Concavity in a coupling for the quantum dimer model on a graph of ten sites and 18 bonds

The bonds ⟨ij⟩ are 1–2, 1–3, 2–3, 2–4, 2–5, 3–5, 3–6, 4–5, 4–7, 4–8, 5–6, 5–8, 5–9, 6–9, 7–8, 7–10, 8–9, 8–10. The states are the coverings of all sites by disjoint bonds. Each way of re-pairing two dimers has amplitude −t, and adds v to the energy of the covering that allows it. Bound the lowest eigenvalue E(v) over the whole range given, and at its midpoint the ground-state mean O of dH/dv, which is the number of possible re-pairings.
  (a) t = 3; 2 ≤ v ≤ 8
  (b) t = 1; −3 ≤ v ≤ −1
  (c) t = 1; −7 ≤ v ≤ −1

Bounds are rounded outwards (lower ones down, upper ones up). Percentages come from the rounded numbers as printed.

(a) No off-diagonal element is positive, so by Perron–Frobenius some ground state is nonnegative and has every symmetry. The amplitudes are ψ₁ on [1–2 3–5 4–7 6–9 8–10], ψ₂ on [1–2 3–5 4–8 6–9 7–10], ψ₃ on [1–2 3–6 4–5 7–10 8–9], ψ₄ on [1–2 3–6 4–7 5–9 8–10], ψ₅ on [1–2 3–6 4–8 5–9 7–10], ψ₆ on [1–3 2–4 5–6 7–10 8–9], ψ₇ on [1–3 2–4 5–8 6–9 7–10], ψ₈ on [1–3 2–5 4–7 6–9 8–10], ψ₉ on [1–3 2–5 4–8 6–9 7–10]. On the amplitudes, H acts as
  (Hψ)₁ = 3vψ₁ − 3ψ₂ − 3ψ₄ − 3ψ₈
  (Hψ)₂ = −3ψ₁ + 3vψ₂ − 3ψ₅ − 3ψ₉
  (Hψ)₃ = vψ₃ − 3ψ₅
  (Hψ)₄ = −3ψ₁ + 2vψ₄ − 3ψ₅
  (Hψ)₅ = −3ψ₂ − 3ψ₃ − 3ψ₄ + 3vψ₅
  (Hψ)₆ = vψ₆ − 3ψ₇
  (Hψ)₇ = −3ψ₆ + 2vψ₇ − 3ψ₉
  (Hψ)₈ = −3ψ₁ + 2vψ₈ − 3ψ₉
  (Hψ)₉ = −3ψ₂ − 3ψ₇ − 3ψ₈ + 3vψ₉

For any positive ψ, the lowest level is a weighted average of the entry-by-entry ratios Hψ/ψ, as the overlap of ψ with that nonnegative ground state shows. So the least ratio is a lower bound (Barta). Barta's bound at the two ends:
  at v = 2, ψ = (56, 56, 34, 50, 50, 25, 36, 51, 51) gives Hψ = (−135, −135, −82, −118, −120, −58, −84, −117, −123) and E ≥ −41/17 ≥ −2.42
  at v = 8, ψ = (1, 1, 3, 1, 1, 39, 14, 2, 3) gives Hψ = (12, 9, 21, 10, 9, 270, 98, 20, 21) and E ≥ 90/13 ≥ 6.92
A minimum of linear functions is concave, so in between E lies above the chord through these bounds: E ≥ −5.532 + 1.556v, with its left end kept and its slope rounded down.

The trial state (1, 1, 2, 1, 1, 15, 8, 2, 3) gives
  E ≤ [−12 − 15 − 6 − 6 − 12 − 360 − 432 − 24 − 99 + (3 + 3 + 4 + 2 + 3 + 225 + 128 + 8 + 27)v]/(1 + 1 + 4 + 1 + 1 + 225 + 64 + 4 + 9) = (−966 + 403v)/310,
so 2.248 ≤ E(5) ≤ 3.39. The midpoint's ground state is a trial state at both ends, so E(midpoint ± s) ≤ E(midpoint) ± sO. Thus (6.92 − 3.39)/3 ≤ O ≤ (3.39 + 2.42)/3, or 1.176 ≤ O ≤ 1.937. Numerically (uncertified) E(5) ≈ 3.378 and O ≈ 1.305, so the range is 58% of |O|.

(b) Now
  (Hψ)₁ = 3vψ₁ − ψ₂ − ψ₄ − ψ₈
  (Hψ)₂ = −ψ₁ + 3vψ₂ − ψ₅ − ψ₉
  (Hψ)₃ = vψ₃ − ψ₅
  (Hψ)₄ = −ψ₁ + 2vψ₄ − ψ₅
  (Hψ)₅ = −ψ₂ − ψ₃ − ψ₄ + 3vψ₅
  (Hψ)₆ = vψ₆ − ψ₇
  (Hψ)₇ = −ψ₆ + 2vψ₇ − ψ₉
  (Hψ)₈ = −ψ₁ + 2vψ₈ − ψ₉
  (Hψ)₉ = −ψ₂ − ψ₇ − ψ₈ + 3vψ₉

Barta's bound at the two ends:
  at v = −3, ψ = (45, 60, 5, 17, 40, 2, 9, 17, 41) gives Hψ = (−499, −666, −55, −187, −442, −15, −97, −188, −455) and E ≥ −111/10 = −11.1
  at v = −1, ψ = (51, 60, 10, 29, 43, 4, 15, 29, 45) gives Hψ = (−271, −319, −53, −152, −228, −19, −79, −154, −239) and E ≥ −319/60 ≥ −5.32
The chord gives E ≥ −2.43 + 2.89v.

The trial state (9, 11, 1, 4, 7, 0, 2, 4, 8) gives
  E ≤ [−171 − 264 − 7 − 64 − 112 − 16 − 68 − 136 + (243 + 363 + 1 + 32 + 147 + 8 + 32 + 192)v]/(81 + 121 + 1 + 16 + 49 + 4 + 16 + 64) = (−838 + 1018v)/352,
so −8.210 ≤ E(−2) ≤ −8.16. The ends then give (−5.32 + 8.16) ≤ O ≤ (−8.16 + 11.1), or 2.840 ≤ O ≤ 2.940. Numerically E(−2) ≈ −8.169 and O ≈ 2.893, so the range is 3.5% of |O|.

(c) Now
  (Hψ)₁ = 3vψ₁ − ψ₂ − ψ₄ − ψ₈
  (Hψ)₂ = −ψ₁ + 3vψ₂ − ψ₅ − ψ₉
  (Hψ)₃ = vψ₃ − ψ₅
  (Hψ)₄ = −ψ₁ + 2vψ₄ − ψ₅
  (Hψ)₅ = −ψ₂ − ψ₃ − ψ₄ + 3vψ₅
  (Hψ)₆ = vψ₆ − ψ₇
  (Hψ)₇ = −ψ₆ + 2vψ₇ − ψ₉
  (Hψ)₈ = −ψ₁ + 2vψ₈ − ψ₉
  (Hψ)₉ = −ψ₂ − ψ₇ − ψ₈ + 3vψ₉

Barta's bound at the two ends:
  at v = −7, ψ = (32, 47, 2, 7, 29, 1, 4, 7, 30) gives Hψ = (−733, −1078, −43, −159, −665, −11, −87, −160, −688) and E ≥ −1078/47 ≥ −22.94
  at v = −1, ψ = (51, 60, 10, 29, 43, 4, 15, 29, 45) gives Hψ = (−271, −319, −53, −152, −228, −19, −79, −154, −239) and E ≥ −319/60 ≥ −5.32
The chord gives E ≥ −2.388 + 2.936v, with its left end kept and its slope rounded down.

The trial state (10, 14, 1, 3, 9, 0, 2, 3, 9) gives
  E ≤ [−200 − 392 − 9 − 57 − 162 − 18 − 57 − 171 + (300 + 588 + 1 + 18 + 243 + 8 + 18 + 243)v]/(100 + 196 + 1 + 9 + 81 + 4 + 9 + 81) = (−1066 + 1419v)/481,
so −14.132 ≤ E(−4) ≤ −14.01. The ends then give (−5.32 + 14.01)/3 ≤ O ≤ (−14.01 + 22.94)/3, or 2.896 ≤ O ≤ 2.977. Numerically E(−4) ≈ −14.021 and O ≈ 2.950, so the range is 2.7% of |O|.